The mixture A₂₀B in a one-dimensional trap, with Gaussian forces

20 bosons A of mass 6 and one particle B of mass 1 move in ℝ, each with p²/2m + ½mx² (ħ = ω = 1). A pair at distance r has V = 0.1 exp(−r²/2.25) for AA and V = 0.4 exp(−r²/2.25) for AB. E is the ground-state energy.

Bounds, including those on the pairs' levels, are rounded outwards (lower ones down, upper ones up). The gap and its percentage come from the printed numbers.

The total mass is 120 + 1 = 121. Post's identity makes H − 1/2 a sum of pair terms ½wp² + ½kr² + V, with k = mm′/121 and w = (m + m′)²/(121mm′). Bazley's projection certifies their levels.
pair | number | k | w | √(wk) | first order | level ≥
AA | 190 | 36/121 | 4/121 | 0.09917 | 0.0496 + 0.0933 | 0.1425
AB | 20 | 6/121 | 49/726 | 0.05785 | 0.0289 + 0.3246 | 0.2199
So E ≥ 0.5 + 190 × 0.1425 + 20 × 0.2199 = 31.9730.

The internal kinetic energy of A₂₀ can be reshared, since any normalized mix of pᵢ − P/N, pⱼ − P′/N′ and two species' relative momentum is conjugate to r, with P and P′ their total momenta. A share s from N bosons of total mass M gives like pairs w = 4s/M, and n unlike pairs √w = Σ√(s(N − 1)²/Mn) + √((M + M′)²/121MM′n). A gives 0.971 (was 120/121) to AA and 0.029 (was 1/121) to AB (0.36 s to optimize).
pair | w, rounded down | √(wk) | first order | level ≥
AA | 0.971 × 1/30 ≥ 0.032366 | 0.09813 | 0.0491 + 0.0934 | 0.1420
AB | [√(0.029 × 361/2400) + √(121/2400)]² ≥ 0.084438 | 0.06471 | 0.0324 + 0.3182 | 0.2257
Now E ≥ 0.5 + 190 × 0.1420 + 20 × 0.2257 = 31.9940.

From above take exp(−½Σar²), with a = 0.26 for AA and 0.0082 for AB. A pair has ⟨r²⟩ = (1/2)R and ⟨exp(−r²/2.25)⟩ = (1 + R/2.25)^(−1/2), where R is its resistance in a network of conductances a. Modes within A have stiffness 20 × 0.26 + 1 × 0.0082 = 5.2082. Energies are rounded up.
pair | R | (1/4)a(1/m + 1/m′) | (1/4)kR | ⟨V⟩ | all such pairs
AA | 2/5.2082 ≈ 0.3840 | 0.02167 | 0.02857 | 0.09243 | 27.10730
AB | (19/20)/5.2082 + 1/0.1640 ≈ 6.280 | 0.00240 | 0.07786 | 0.20544 | 5.71400
With the centre of mass, E ≤ 33.3213.

So 31.9940 ≤ E ≤ 33.3213. The gap 1.3273 is 6.1% of the trial state's Σ|⟨V⟩| = 21.7, and resharing gained little. Gaussians of the unrounded widths overshoot the reshared levels by totals of 0.0135 for AA and 1.2192 for AB, leaving 0.0946 for the trial state's extra kinetic energy and rounding.

Changing only AB gives:
V for AB | A's share to AB | Post | reshared | upper
−0.4 exp(−r²/2.25) | 0.062 | 21.131 | 21.243 | 21.251
0.2 exp(−r²/2.25) | 0.006 | 30.845 | 30.835 | 31.057
0.8 exp(−r²/2.25) | 0.047 | 32.949 | 33.010 | 36.955